A sum of squares for eight Pauli strings on four qubits

Each site has a spin ½ with Pauli matrices X, Y, Z, and a string is a product of these. Enclose the lowest eigenvalue E₀ of
  (a) H = X₂ + X₁Y₂ + 3Z₁Y₂ − Y₁X₃ − 3X₁Z₃ − 2Z₂Z₃ − 2Z₂Y₃ − Z₂X₄
  (b) H = −X₂ − X₁Y₂ − 2Z₁Y₂ + Y₁X₃ + 2X₁Z₃ − 2Z₂Z₃ − Z₂Y₃ + Z₂X₄
  (c) H = X₂ − X₁Y₂ − 3Z₁Y₂ − 2Y₁X₃ − 2X₁Z₃ + Z₂Z₃ − 3Z₂Y₃ − 3Z₂X₄

Bounds are rounded outwards (lower ones down, upper ones up). Unless stated otherwise, percentages come from the rounded numbers as printed.

(a) Giving each term its own lowest eigenvalue, E₀ ≥ −14. The aim is to write the energy as a constant plus squares A†A, whose means cannot be negative. In A†A, two strings with real coefficients leave a cross term only if they commute, and a relative factor i reverses that. Take
  A₁ = 2 + 2iY₂Z₃ + iY₂Y₃ − 2iY₂X₄ + 2iY₁Z₂Y₃ − 2Z₃X₄ − Y₃X₄
    A₁†A₁ = 22 − 16Z₃X₄ − 8Y₃X₄ + 8Y₁X₂X₃ − 8Y₁Z₂X₃X₄
  A₂ = 9 + 2X₂ + 2X₁Y₂ + 4Z₁Y₂ − 2Y₁X₃ − 4Z₂Z₃ − 2Z₂Y₃ − 2Z₂X₄
    A₂² = 133 + 36X₂ + 36X₁Y₂ + 72Z₁Y₂ − 36Y₁X₃ − 72Z₂Z₃ − 36Z₂Y₃ − 36Z₂X₄ − 8Y₁X₂X₃ + 8Y₁Z₂X₃X₄ + 16Z₃X₄ + 8Y₃X₄
  A₃ = 3X₁ − 3Z₃ − iY₁Y₂ − iZ₂X₃
    A₃†A₃ = 20 − 18X₁Z₃ + 6Z₁Y₂ − 6Z₂Y₃
Let W = A₁†A₁ + A₂² + 6A₃†A₃, and compare it with the energy term by term:
operator | coefficient in W | in 36H
X₂ | 36 | 36
X₁Y₂ | 36 | 36
Z₁Y₂ | 72 + 6·6 = 108 | 108
Y₁X₃ | −36 | −36
X₁Z₃ | 6·(−18) = −108 | −108
Z₂Z₃ | −72 | −72
Z₂Y₃ | −36 + 6·(−6) = −72 | −72
Z₂X₄ | −36 | −36
Z₃X₄ | −16 + 16 = 0 | 0
Y₃X₄ | −8 + 8 = 0 | 0
Y₁X₂X₃ | 8 − 8 = 0 | 0
Y₁Z₂X₃X₄ | −8 + 8 = 0 | 0
1 | 22 + 133 + 6·20 = 275 | 0
So 36H = W − 275. As ⟨W⟩ ≥ 0, E₀ ≥ −275/36 ≥ −7.6389.

For an upper bound, take these blocks side by side (unnormalized, with Z = 1 on ↑):
  6|↑↑↑⟩ + (−1 − 2i)|↑↓↑⟩ + i|↑↓↓⟩ + 6|↓↑↑⟩ + 3i|↓↑↓⟩ − |↓↓↑⟩ + (−1 − i)|↓↓↓⟩ on sites 1, 2 and 3, with ⟨X₂⟩ = ⟨Z₁Y₂⟩ = −1/3, ⟨Z₂⟩ = 4/5, ⟨X₁Y₂⟩ = −4/15, ⟨X₁Z₃⟩ = 38/45, ⟨Y₁X₃⟩ = ⟨Z₂Y₃⟩ = 2/5, ⟨Z₂Z₃⟩ = 2/3
  |↑⟩ + |↓⟩ on site 4, with ⟨X₄⟩ = 1
A term's mean is the product of its parts' means in the blocks. This gives ⟨H⟩ = −1/3 − 4/15 + 3·(−1/3) − 2/5 − 3·(38/45) − 2·(2/3) − 2·(2/5) − 4/5 = −112/15 ≤ −7.4666.

Hence −7.6389 ≤ E₀ ≤ −7.4666, a gap of 2.3% of the trial energy's depth below the spectrum's mean (at 0). Numerically (uncertified) E₀ ≈ −7.5544, so the upper bound has 51% of the slack. Of the unrounded lower bound's slack in the ground state, in shares rounded to add up, the squares in turn hold 32%, 25%, 43%.

(b) Term by term, E₀ ≥ −11. Take
  A₁ = 1 − 4Z₁Y₂ + iY₁ − iZ₁Z₂ + iZ₁Y₂X₃ + 4iZ₁X₂Z₃ + 2iX₁X₂Y₃ − iY₁Z₂Y₃
    A₁†A₁ = 41 − 12Z₁Y₂ − 8X₁Y₂ − 8X₂ − 32Z₂Z₃ − 10Z₂Y₃ + 4Y₁Y₂Y₃ + 16Y₁X₃
  A₂ = 2 − 5Z₁Y₂ + 2iY₁ − 2iZ₁Z₂ − iX₁Y₃ − 4iZ₁X₂X₄
    A₂†A₂ = 54 − 20Z₁Y₂ − 20X₁Y₂ − 20X₂ − 10Y₁Y₂Y₃ + 40Z₂X₄
  A₃ = 5X₁ + 5Z₃ + 2iY₁Y₂ + iZ₂X₃
    A₃†A₃ = 55 + 50X₁Z₃ − 20Z₁Y₂ − 10Z₂Y₃
Let W = 5A₁†A₁ + 2A₂†A₂ + 3A₃†A₃:
operator | in W | in 80H
X₂ | 5·(−8) + 2·(−20) = −80 | −80
X₁Y₂ | 5·(−8) + 2·(−20) = −80 | −80
Z₁Y₂ | 5·(−12) + 2·(−20) + 3·(−20) = −160 | −160
Y₁X₃ | 5·16 = 80 | 80
X₁Z₃ | 3·50 = 150 | 160
Z₂Z₃ | 5·(−32) = −160 | −160
Z₂Y₃ | 5·(−10) + 3·(−10) = −80 | −80
Z₂X₄ | 2·40 = 80 | 80
Y₁Y₂Y₃ | 5·4 + 2·(−10) = 0 | 0
1 | 5·41 + 2·54 + 3·55 = 478 | 0
So 80H = W − 478 + 10X₁Z₃. As ⟨W⟩ ≥ 0 and no string's mean exceeds 1 in size, E₀ ≥ (−478 − 10)/80 = −61/10 = −6.1.

For an upper bound, take these blocks side by side:
  i|↑↑↑⟩ + (1 − 2i)|↑↑↓⟩ + 2i|↑↓↑⟩ + 6|↑↓↓⟩ − i|↓↑↑⟩ + |↓↑↓⟩ − i|↓↓↑⟩ + 5|↓↓↓⟩ on sites 1, 2 and 3, with ⟨X₂⟩ = 14/37, ⟨Z₂⟩ = −29/37, ⟨X₁Y₂⟩ = 10/37, ⟨X₁Z₃⟩ = −34/37, ⟨Y₁X₃⟩ = −18/37, ⟨Z₁Y₂⟩ = 12/37, ⟨Z₂Y₃⟩ = 7/37, ⟨Z₂Z₃⟩ = 26/37
  |↑⟩ + |↓⟩ on site 4, with ⟨X₄⟩ = 1
This gives ⟨H⟩ = −14/37 − 10/37 − 2·(12/37) − 18/37 + 2·(−34/37) − 2·(26/37) − 7/37 − 29/37 = −6.

Hence −6.1 ≤ E₀ ≤ −6, a gap of 1.7% of the trial energy's depth below the spectrum's mean (at 0). Numerically E₀ ≈ −6.0383, so the lower bound has 62% of the slack. The squares hold 32%, 34%, 18%, and the leftover terms 16%.

(c) Term by term, E₀ ≥ −16. Take
  A₁ = 6 + 2X₂ − X₁Y₂ − 6Z₂X₄ − 2iZ₁X₂X₄
    A₁†A₁ = 81 + 24X₂ − 12X₁Y₂ − 72Z₂X₄ − 24Z₁Y₂
  A₂ = 3 − 6Z₂Y₃ − 2iX₃ − 4iY₁Z₂Z₃ − iX₁X₂Y₃ − 2iZ₁X₂Y₃
    A₂†A₂ = 70 − 36Z₂Y₃ + 24Z₂Z₃ − 48Y₁X₃ − 12X₁Y₂ − 24Z₁Y₂
  A₃ = 3 − 6Z₂Y₃ + 4iX₁Z₂X₃ − 2iZ₁X₂Y₃
    A₃†A₃ = 65 − 36Z₂Y₃ − 48X₁Z₃ − 24Z₁Y₂
Let W = A₁†A₁ + A₂†A₂ + A₃†A₃:
operator | in W | in 24H
X₂ | 24 | 24
X₁Y₂ | −12 − 12 = −24 | −24
Z₁Y₂ | −24 − 24 − 24 = −72 | −72
Y₁X₃ | −48 | −48
X₁Z₃ | −48 | −48
Z₂Z₃ | 24 | 24
Z₂Y₃ | −36 − 36 = −72 | −72
Z₂X₄ | −72 | −72
1 | 81 + 70 + 65 = 216 | 0
So 24H = W − 216. Thus E₀ ≥ −9.

For an upper bound, take these blocks side by side:
  −2i|↑↑↑⟩ − 5|↑↑↓⟩ + (1 + i)|↑↓↑⟩ + |↑↓↓⟩ − 5i|↓↑↑⟩ + 7|↓↑↓⟩ + (−1 + i)|↓↓↑⟩ + (−1 − 2i)|↓↓↓⟩ on sites 1, 2 and 3, with ⟨X₂⟩ = −38/113, ⟨Z₂⟩ = 93/113, ⟨X₁Y₂⟩ = 26/113, ⟨X₁Z₃⟩ = 92/113, ⟨Y₁X₃⟩ = 78/113, ⟨Z₁Y₂⟩ = 42/113, ⟨Z₂Y₃⟩ = 46/113, ⟨Z₂Z₃⟩ = −43/113
  |↑⟩ + |↓⟩ on site 4, with ⟨X₄⟩ = 1
This gives ⟨H⟩ = −38/113 − 26/113 − 3·(42/113) − 2·(78/113) − 2·(92/113) − 43/113 − 3·(46/113) − 3·(93/113) = −990/113 ≤ −8.7610.

Hence −9 ≤ E₀ ≤ −8.7610, a gap of 2.7% of the trial energy's depth below the spectrum's mean (at 0). Numerically E₀ ≈ −8.9083, so the upper bound has 62% of the slack. The squares hold 54%, 14%, 32%.